Certifying the spin gap of phenazine in the Pariser–Parr–Pople model

The molecule is C₁₂H₈N₂, with the SMILES c1ccc2nc3ccccc3nc2c1. Its 14 heavy atoms, numbered in that order, have one π orbital each, and the 16 bonds are 1–2–…–14, 1–14, 4–13 and 6–11. The Hamiltonian is H = −t Σ hᵢⱼ + Σ εᵢnᵢ + U Σ nᵢ↑nᵢ↓ + Σ Vᵢⱼ(nᵢ − 1)(nⱼ − 1), where hᵢⱼ = Σσ (c†ᵢσ cⱼσ + h.c.) hops along a bond. Here t = 2.4 eV and U = 8 eV. The site energy εᵢ is −2 eV on nitrogens 5 and 12, and 0 elsewhere. The geometry is idealized as flat, with bonds of 1.4 Å and regular rings. The last sum has each pair of atoms once. At r Å apart, Vᵢⱼ is the screened form U/(2√(1 + 0.6117r²)) rounded to 0.01 eV, which at the shortest distances gives 2.70 eV at 1.40 Å, 1.87 eV at 2.42 Å and 1.66 eV at 2.80 Å.

For 14 π electrons in this finite lattice model, E(M) is the lowest energy with Sᶻ = M, that is, with total spin at least M. Is the ground state a singlet, and by what margin?

Bounds are rounded outwards (lower ones down, upper ones up). Gaps and percentages come from the rounded numbers.

The Hückel levels are −6.286, −4.800, −4.295, −3.642, −2.400 (twice), −1.609, 0.163, 2.400 (twice), 2.965, 3.195, 4.800 and 5.509 eV, so 14 free electrons close a shell below a gap of 1.772 eV. Atom by atom, the frontier orbitals are (0.23, −0.23, −0.38, −0.03, 0.33, −0.03, −0.38, −0.23, 0.23, 0.38, 0.03, −0.33, 0.03, 0.38) at −1.609 eV and (0.22, 0.22, −0.24, −0.20, 0.45, −0.20, −0.24, 0.22, 0.22, −0.24, −0.20, 0.45, −0.20, −0.24) at 0.163 eV.

Free electrons have −50.86 eV at M = 0 and −49.09 eV at M = 1. With the interaction, matrix-product states of bond dimension 200 give E(0) ≤ −34.356 eV and E(1) ≤ −32.906 eV.

The trial states suggest Δ = E(1) − E(0) ≈ 1.450 eV, but a positive lower bound on Δ needs a lower bound on E(1) above −34.356 eV. We minimize ⟨H⟩ over moments for which ⟨A†B⟩ is a positive semidefinite matrix, and verify the dual solution in interval arithmetic. The sector enters as ⟨A†Z⟩ = 0 for Z = Σnᵢ − 14 and, for M = 1, the total Sᶻ − 1. Moments are averaged over the four permutations of the atoms that preserve H. Rung 0 draws A and B from 1, cᵢσ, nᵢ, nᵢ↑nᵢ↓, cᵢ↑cᵢ↓ and the spins Sᵢ, and each later rung adds a family, all together with adjoints, spin-rotated images and i ↔ j.

rung | added | moments | seconds | E(0) ≥ | E(1) ≥ | Δ ≥ | Δ ≤
0 | – | 194 and 346 | 0.6 | −50.353 | −48.365 | −14.009 | 17.447
1 | nᵢ↓cᵢ↑ on the 14 atoms | 268 and 494 | 0.8 | −37.792 | −36.592 | −2.236 | 4.886
2 | c†ᵢσ cⱼσ′ and cᵢσ cⱼσ′ on the 16 bonds | 664 and 1526 | 10 | −36.521 | −35.196 | −0.840 | 3.615
3 | Sᶻᵢcⱼ↑ + S⁻ᵢcⱼ↓ on the 16 bonds | 965 and 2128 | 18 | −35.561 | −34.351 | 0.005 | 2.655
4 | nᵢcⱼ↑ on the 16 bonds | 1467 and 3143 | 46 | −35.330 | −34.087 | 0.269 | 2.424

Rung 3 is the first to prove Δ > 0, and the last bracket is 149% as wide as the expected gap. So the ground state is a singlet, and these bounds put every other spin at least 0.269 eV higher. The differences of each rung's two lower bounds, 1.200, 1.325, 1.210 and 1.243 eV from rung 1 on, are only estimates. At rung 3, a rotation-invariant mixture with only ⟨S²⟩ ≥ 2 has 965 moments and gives E(1) ≥ −35.561 eV, a loss of 1.210 eV.

Some uncertified moments at rung 4, beside the symmetry-averaged trial states', are:

moment | M = 0, optimum | M = 0, trial | M = 1, optimum | M = 1, trial
⟨Sᶻ₁⟩ | 0.000 | 0.000 | 0.049 | 0.039
⟨Sᶻ₃⟩ | 0.000 | 0.000 | 0.104 | 0.108
⟨Sᶻ₄⟩ | 0.000 | 0.000 | 0.009 | −0.014
⟨Sᶻ₅⟩ | 0.000 | 0.000 | 0.177 | 0.234
⟨h₁₂⟩ | 1.107 | 1.064 | 1.222 | 1.286
⟨h₁,₁₄⟩ | 1.325 | 1.388 | 1.128 | 1.103
⟨h₃₄⟩ | 1.024 | 0.973 | 1.077 | 1.131
⟨h₄₅⟩ | 1.114 | 1.130 | 1.001 | 0.939
⟨h₄,₁₃⟩ | 0.930 | 0.965 | 0.944 | 0.960